Ground-state phase diagram of the hard-core lattice gas on the square lattice

The infinite square lattice consists of the integer points (x, y), with metric R² = x² + y². Each site has an occupation n = 0 or 1, and H = Σ V nᵢnⱼ − Σ μ nᵢ, counting each pair once, with couplings labelled by symmetry class. No two particles may form a pair of class 1.

class | R² | example | pairs per site
1 | 1 | (0,0) to (1,0) | 2
3 | 4 | (0,0) to (2,0) | 2
4 | 5 | (0,0) to (2,1) | 4

Bound the ground-state energy per site, E₀, for all real V₃, V₄ and μ.

With spatial averages θ = ⟨n⟩ and P = ⟨nᵢnⱼ⟩, the energy per site is E = −μθ + 2V₃P₃ + 4V₄P₄. An inequality that holds in every state of a small cluster can be averaged over all the cluster's symmetry images. That makes it a linear constraint on these moments in any configuration, periodic or not. Below, a, b, c, … are the values on a cluster's sites, in order, and brackets give the classes of their pairs.

On the right triangle a (0,0), b (2,0), c (0,1) [ac excluded; ab in class 3; bc in 4], the integer N = a−b+c has ⟨N⟩ = θ and ⟨N²⟩ = 3θ − 2P₃ − 2P₄, so N(N−1) ≥ 0 gives L₁ = θ − P₃ − P₄ ≥ 0.
On the 4-site cluster a (−1,−1), b (0,0), c (1,0), d (0,1) [bc, bd excluded; ab, cd in a further class 2, with R² = 2; ac, ad in 4], N = b+c+d−a has ⟨N⟩ = 2θ and ⟨N²⟩ = 4θ − 4P₄, so N(N−1) ≥ 0 gives L₂ = θ − 2P₄ ≥ 0.
On a (−1,0), b (0,0), c (1,0), d (0,2) [ab, bc excluded; ac, bd in 3; ad, cd in 4], N = a+b+c+d has ⟨N⟩ = 4θ and ⟨N²⟩ = 4θ + 4P₃ + 4P₄, so (N−1)(N−2) ≥ 0 gives L₃ = 1 − 4θ + 2P₃ + 2P₄ ≥ 0.
On a (0,0), b (1,0), c (0,1), d (1,1), e (2,1), f (1,2), g (2,2), add these lines, whose means follow the arrows:
  a + g − 2d → 0
  −2(bf + ce) → −4P₃
  −3(ae + af + bg + cg) → −12P₄
  3(bc + ef) − (ad + dg) − 2(be + cf) → 0, in class 2
Over 29 allowed states the least sum is −2, so L₄ = 1 − 2P₃ − 6P₄ ≥ 0.

These, with the obvious P₃ ≥ 0 and P₄ ≥ 0, enclose a polytope with 5 vertices. As E is linear, its least value at a vertex bounds E₀ from below.

vertex | k with Lₖ = 0 | θ | P₃ | P₄ | E
I | 1, 2 | 0 | 0 | 0 | 0
II | 1, 3, 4 | 1/2 | 1/2 | 0 | (2V₃ − μ)/2
III | 2, 3, 4 | 1/3 | 0 | 1/6 | (2V₄ − μ)/3
IV | 1, 2, 4 | 1/4 | 1/8 | 1/8 | (V₃ + 2V₄ − μ)/4
V | 3 | 1/4 | 0 | 0 | −μ/4

Periodic structures realize these:
I: the empty lattice.
II: particles only where x + y ≡ 0 mod 2 (2-site √2×√2 cell).
III: particles only where x − y ≡ 0 mod 3 (3-site cell).
IV: particles only where 2x + y ≡ 0 mod 4 (4-site cell).
V: particles only where x − y ≡ 0 mod 4 (4-site cell).

As all 5 are realized, the bound is always exact. A realized vertex is a ground state wherever no adjacent vertex (in brackets) is lower:
I: 2V₃ ≥ μ (II), 2V₄ ≥ μ (III), V₃ + 2V₄ ≥ μ (IV), μ ≤ 0 (V).
II: μ ≥ 2V₃ (I), 4V₄ + μ ≥ 6V₃ (III), 2V₄ + μ ≥ 3V₃ (IV), μ ≥ 4V₃ (V).
III: μ ≥ 2V₄ (I), 6V₃ ≥ 4V₄ + μ (II), 3V₃ + μ ≥ 2V₄ (IV), μ ≥ 8V₄ (V).
IV: μ ≥ V₃ + 2V₄ (I), 3V₃ ≥ 2V₄ + μ (II), 2V₄ ≥ 3V₃ + μ (III).
V: μ ≥ 0 (I), 4V₃ ≥ μ (II), 8V₄ ≥ μ (III).

The last table starts from the box in which each moment has its own range, and admits the Lₖ by cluster size. It counts the region's vertices and those that a structure realizes. The searches whose results were kept took 0.1 s, with candidate clusters and inequalities already listed.

inequalities | vertices | realized | relative volume
none | 8 | 1 | 192
up to 3 sites | 4 | 1 | 32.0
up to 4 sites | 5 | 4 | 1.33
up to 7 sites | 5 | 5 | 1.00